Exact dimer ground states of a spin-(1, 1, ½, ½) chain with two dimers per cell

Each cell n ∈ ℤ has spins aₙ, bₙ, cₙ and dₙ of lengths 1, 1, ½ and ½ (ħ = 1), in that order. With Tₙ = aₙ + bₙ and Uₙ = cₙ + dₙ,

H = D + λV, D = Σₙ [0.5 Tₙ² + 0.5 Uₙ²], V = Σₙ [cₙ·Tₙ + bₙ₊₁·Tₙ − dₙ·Uₙ₊₁ + aₙ₊₁·Uₙ].

Singlets on these dimers have energy 0. Bracket the range −λ₋ ≤ λ ≤ λ₊ in which no state is lower.

Bounds are rounded outwards (lower ones down, upper ones up), but values after ≈ are rounded to the nearest. Percentages come from the printed bounds.

If C is a spin, or a sum of spins, outside a dimer of total spin T, and has length at most ℓ, then −r T²/2 ≤ C·T ≤ ℓ T²/2, with r = 1 for ℓ = ½ and ℓ + 1 otherwise, the triplet being the worst case. H ≥ 0 as long as each dimer's term in D pays for its terms in λV.

For λ > 0, the terms of V, grouped by dimer, obey (cₙ + bₙ₊₁)·Tₙ ≥ −(5/2) Tₙ²/2 and aₙ₊₁·Uₙ − dₙ₋₁·Uₙ ≥ −(2 + 1/2) Uₙ²/2, so λ₊ ≥ 2/5. H is also the sum of the translates of

(5/12) T₂² + (1/12) T₃² + 0.5 U₂² + λ[c₂·T₂ + b₃·T₂ − d₁·U₂ + a₃·U₂],

which on d₁…b₃ first turns negative at |λ| = 0.4325 for total spin ½, 0.4901 for 3/2, 0.7025 for 5/2 and 1.2089 for 7/2 (and no sooner for any other), so λ₊ ≥ 0.432.

Any state with ⟨λV⟩ < 0 wins once |λ| > ⟨D⟩/|⟨V⟩|. Trial states that gained little or nothing are left out. As a product state that repeats every two cells, couple b₁ with b₂ to a singlet, so that ⟨b₁·b₂⟩ = −2; couple d₁ + c₂ (spin 1) with a₂ to a singlet, so that, for example, ⟨d₁·a₂⟩ = −1; likewise d₂ + c₃ with a₃. Per cell this has ⟨D⟩ = 11/4 and ⟨V⟩ = −13/4, so λ₊ ≤ 11/13 ≈ 0.8462. The best state of a finite run, with singlets elsewhere, gives λ₊ ≤ 0.6490 on a₁…b₂ (total spin 0), 0.6149 on c₁…b₃ (0) and 0.6062 on c₁…d₃ (0). Matrix-product states of bond dimension χ give λ₊ ≤ 1.6450/2.8336 ≤ 0.5806 (χ = 8), 1.4824/2.6224 ≤ 0.5653 (χ = 16) and 1.4620/2.5999 ≤ 0.5624 (χ = 32). The shares printed above for d₁…b₃ are rounded, so its optimized bound below is higher. Sharing each term among its copies in a cluster, equally or optimally, gives these lower bounds on λ₊:

best cluster tried of each length | equal shares | optimized | short of 0.5624 by | time
d₁…b₃ | 0.405 | 0.433 | 23% | 0.08 s
c₁…b₃ | 0.373 | 0.468 | 17% | 0.2 s
c₁…c₃ | 0.411 | 0.469 | 17% | 0.7 s
c₁…d₃ | 0.389 | 0.474 | 16% | 3 s

So 0.474 ≤ λ₊ ≤ 0.5624. The lower bound comes from the row c₁…d₃, and the upper from the state with χ = 32, by separate certificates that are not printed.

For λ < 0, the terms of −V, grouped by dimer, obey −(cₙ + bₙ₊₁)·Tₙ ≥ −(3/2) Tₙ²/2 and dₙ₋₁·Uₙ − aₙ₊₁·Uₙ ≥ −(1 + 1) Uₙ²/2, so λ₋ ≥ 1/2. H is also the sum of the translates of

(1/3) T₂² + (1/6) T₃² + 0.5 U₂² + λ[c₂·T₂ + b₃·T₂ − d₁·U₂ + a₃·U₂],

which on d₁…b₃ first turns negative at |λ| = 0.5991 for total spin ½, 0.6335 for 3/2, 0.6970 for 5/2 and 0.7906 for 7/2 (and no sooner for any other), so λ₋ ≥ 0.599.

As a product state that repeats every cell, couple a₁ with b₁ to a singlet, so that ⟨a₁·b₁⟩ = −2; couple d₁ with c₂ to a singlet, so that ⟨d₁·c₂⟩ = −3/4. Per cell this has ⟨D⟩ = 3/4 and ⟨V⟩ = 3/4, so λ₋ ≤ 1. Finite runs give λ₋ ≤ 0.8516 on c₁…b₃ (total spin 1) and 0.8365 on c₁…d₃ (1). Matrix-product states give λ₋ ≤ 2.3315/2.8647 ≤ 0.8139 (χ = 4), 0.9490/1.3233 ≤ 0.7172 (χ = 8), 0.8634/1.2206 ≤ 0.7074 (χ = 16) and 0.8875/1.2602 ≤ 0.7043 (χ = 32). The shares printed above for d₁…b₃ are rounded, so its optimized bound below is higher. Clusters give these lower bounds on λ₋:

best cluster tried of each length | equal shares | optimized | short of 0.7043 by | time
d₁…b₃ | 0.532 | 0.601 | 15% | 0.05 s
c₁…b₃ | 0.513 | 0.624 | 11% | 0.1 s
c₁…c₃ | 0.563 | 0.625 | 11% | 0.7 s
c₁…d₃ | 0.574 | 0.645 | 8.4% | 4 s

So 0.645 ≤ λ₋ ≤ 0.7043. The lower bound comes from the row c₁…d₃, and the upper from the state with χ = 32, by separate certificates that are not printed.